The lowest energy per electron in the attractive Hubbard model on the strained honeycomb lattice

Spin-½ electrons move on an infinite two-dimensional lattice with sites A and B in each cell. Each cell's bonds, with the far end's cell offset in brackets, are of two types:
  α (zigzag chains): B–A(1,0), B–A(0,1), with t = 1
  β (between chains): A–B, with t = 1.5
Each site has three bonds.

  H = −Σ_bonds t T_ij + Σ_sites U d_i,

with T_ij = Σ_σ (c†_iσ c_jσ + h.c.), n_i = n_i↑ + n_i↓ and d_i = n_i↑ n_i↓. Here U = −3. What is the least x = x_c for which H + xN ≥ 0 at every electron number N? Then −x_c is the infimum of the energy per electron.

Bounds are rounded outwards (lower ones down, upper ones up), and Lanczos's values of Δ up; a tiny safety margin can shift even round values. Percentages come from the printed bounds.

A lower bound on x_c. A pair of energy Δ shows that x_c ≥ −Δ/2. At wave vector k the one-electron levels solve ε² − 4.25 − 3 cos k₁ − 3 cos k₂ − 2 cos(k₁ − k₂) = 0. Apply c†_A↑ c†_A↓ + c†_B↑ c†_B↓, summed over the cells R with phase exp(ik·R) at k = (0, 0), to the empty lattice. Lanczos's recursion from this state has the diagonal elements −3, 0, 0, 0, 0 and squared couplings 17, 176/17, 3079/187, ≈9.6271. Numbers marked ≈ are rounded from exact fractions, which the later steps use. Two vectors give Δ = −1.5 − √(2.25 + 17) ≤ −5.8874, and further ones −6.4810, −6.8131 and −6.9335.
A larger basis has every configuration, up to translation, that H reaches in a few steps from a pair within one site. With 128 of them, the lowest Δ is about −7.051 at k = (0, 0), −6.682 at (0, π/2), −5.993 at (0, π), −5.597 at (2π/3, −2π/3), −6.243 at (2π/3, 2π/3), −5.878 at (π, π/2) and −5.390 at (π, π). At k = (0, 0) the proved bounds are:
steps | configurations | x_c is at least
1 | 8 | 2.9437
2 | 20 | 3.2450
3 | 38 | 3.4123
4 | 62 | 3.4720
6 | 128 | 3.5255
9 | 272 | 3.5469
12 | 470 | 3.5518
One electron at k = (0, 0) has energy at most −3.5000, so x_c ≥ 3.5, which is no better.

An upper bound. Spread the terms of one cell of H + xN over equivalent places in a cluster operator h, or in several (I, II, …). The whole is then a positive sum of symmetric copies of these, so if the empty state is lowest in each, it is an exact ground state. The table has the least x for which this was proved, with each type of term's total shared equally and with the shares optimized. In equal sharing, each of several clusters counts once for every symmetric copy that it has per cell. All sites are equivalent. Sites are named by position, so B10 is site B of cell (1,0).
row | sites | bonds | equal weights | optimized | excess over 3.5518 | seconds
(a) | A00 B00; B00 A01 | 1β; 1α | 5.313 | 4.330 | 22% | <0.1
(b) | A00 B00 A01 | 1α 1β | 4.430 | 4.104 | 16% | <0.1
(c) | A00 B00 A01 B01 | 1α 2β | 5.201 | 3.994 | 12% | <0.1
(d) | A00 B00 A01 A10 | 2α 1β | 4.743 | 3.982 | 12% | <0.1
(e) | A01 B01 A10 B10 A11 | 2α 2β | 4.544 | 3.939 | 11% | 0.1
(f) | A00 B00 A01 B01 A10 | 2α 2β | 4.748 | 3.912 | 10% | 0.2
(g) | B00 A01 B01 A10 B10 A11 | 4α 2β | 3.933 | 3.893 | 9.6% | 0.2
(h) | A01 B01 A02 B10 A11 B11 | 3α 2β | 4.652 | 3.863 | 8.8% | 0.3
(i) | A00 B00 A01 B01 A10 B10 A11 | 4α 3β | 4.058 | 3.837 | 8.0% | 1
(j) | A01 B01 A02 B02 B10 A11 B11 | 3α 3β | 4.863 | 3.829 | 7.8% | 1
(k) | A00 B00 A01 B01 A10 B10 A11 B11 | 4α 4β | 4.266 | 3.811 | 7.3% | 3

Row (a), with sites numbered from 1 as listed, has bonds β 12 in I and α 12 in II. At x = 4.33, take
  h on I = −1.5 T_12 − 2.571(d_1 + d_2)/2 + 3.711(n_1 + n_2)/2.
  h on II = −2 T_12 − 3.429(d_1 + d_2)/2 + 4.949(n_1 + n_2)/2.
With 1, 2, … electrons the lowest levels are all positive: about 0.36, 0.0002, 2.78, 4.85 on I; 0.47, 0.0009, 3.71, 6.47 on II. So x_c ≤ 4.33.

Row (b) has bonds α 23, β 12. At x = 4.11, take
  h = −2 T_23 − 1.5 T_12 − 0.424 d_1 − 4.206 d_2 − 1.37 d_3 + 1.332 n_1 + 4.711 n_2 + 2.177 n_3.
The levels are all positive: about 0.32, 0.009, 1.41, 2.42, 7.26, 10.44. So x_c ≤ 4.11. The table's 4.104 has a separate certificate, not shown, with less rounded coefficients.

Row (g) has bonds α 12 14 36 56, β 23 45. At x = 3.9, take
  h = −2(T_12 + T_14 + T_36 + T_56)/4 − 1.5(T_23 + T_45)/2 − 1.758(d_1 + d_6)/2 − 4.242(d_2 + d_3 + d_4 + d_5)/4 + 2.191(n_1 + n_6)/2 + 5.609(n_2 + n_3 + n_4 + n_5)/4.
The levels are all positive: about 0.13, 0.005, 0.48, 0.59, 1.16, 1.39, 2.54, 3.41, 5.06, 6.33, 8.11, 9.60. So x_c ≤ 3.9. The table's 3.893 has a separate certificate.

Row (h) has bonds α 23 25 45, β 12 56. At x = 3.87, take
  h = −0.822(T_23 + T_45)/2 − 1.178 T_25 − 1.5(T_12 + T_56)/2 − 0.883(d_1 + d_6)/2 − 4.752(d_2 + d_5)/2 − 0.365(d_3 + d_4)/2 + 1.497(n_1 + n_6)/2 + 5.527(n_2 + n_5)/2 + 0.716(n_3 + n_4)/2.
The levels are all positive: about 0.09, 0.005, 0.25, 0.40, 0.78, 1.05, 1.51, 1.78, 3.34, 4.39, 7.49, 9.48. So x_c ≤ 3.87. The table's 3.863 has a separate certificate.

Row (k) is best, and equal weights reach only 3.933. Result: 3.5518 ≤ x_c ≤ 3.811. So no larger complex can lie more than 0.2592 per electron below the best of the trial states. The upper bound comes from row (k), by a separate certificate that is not shown.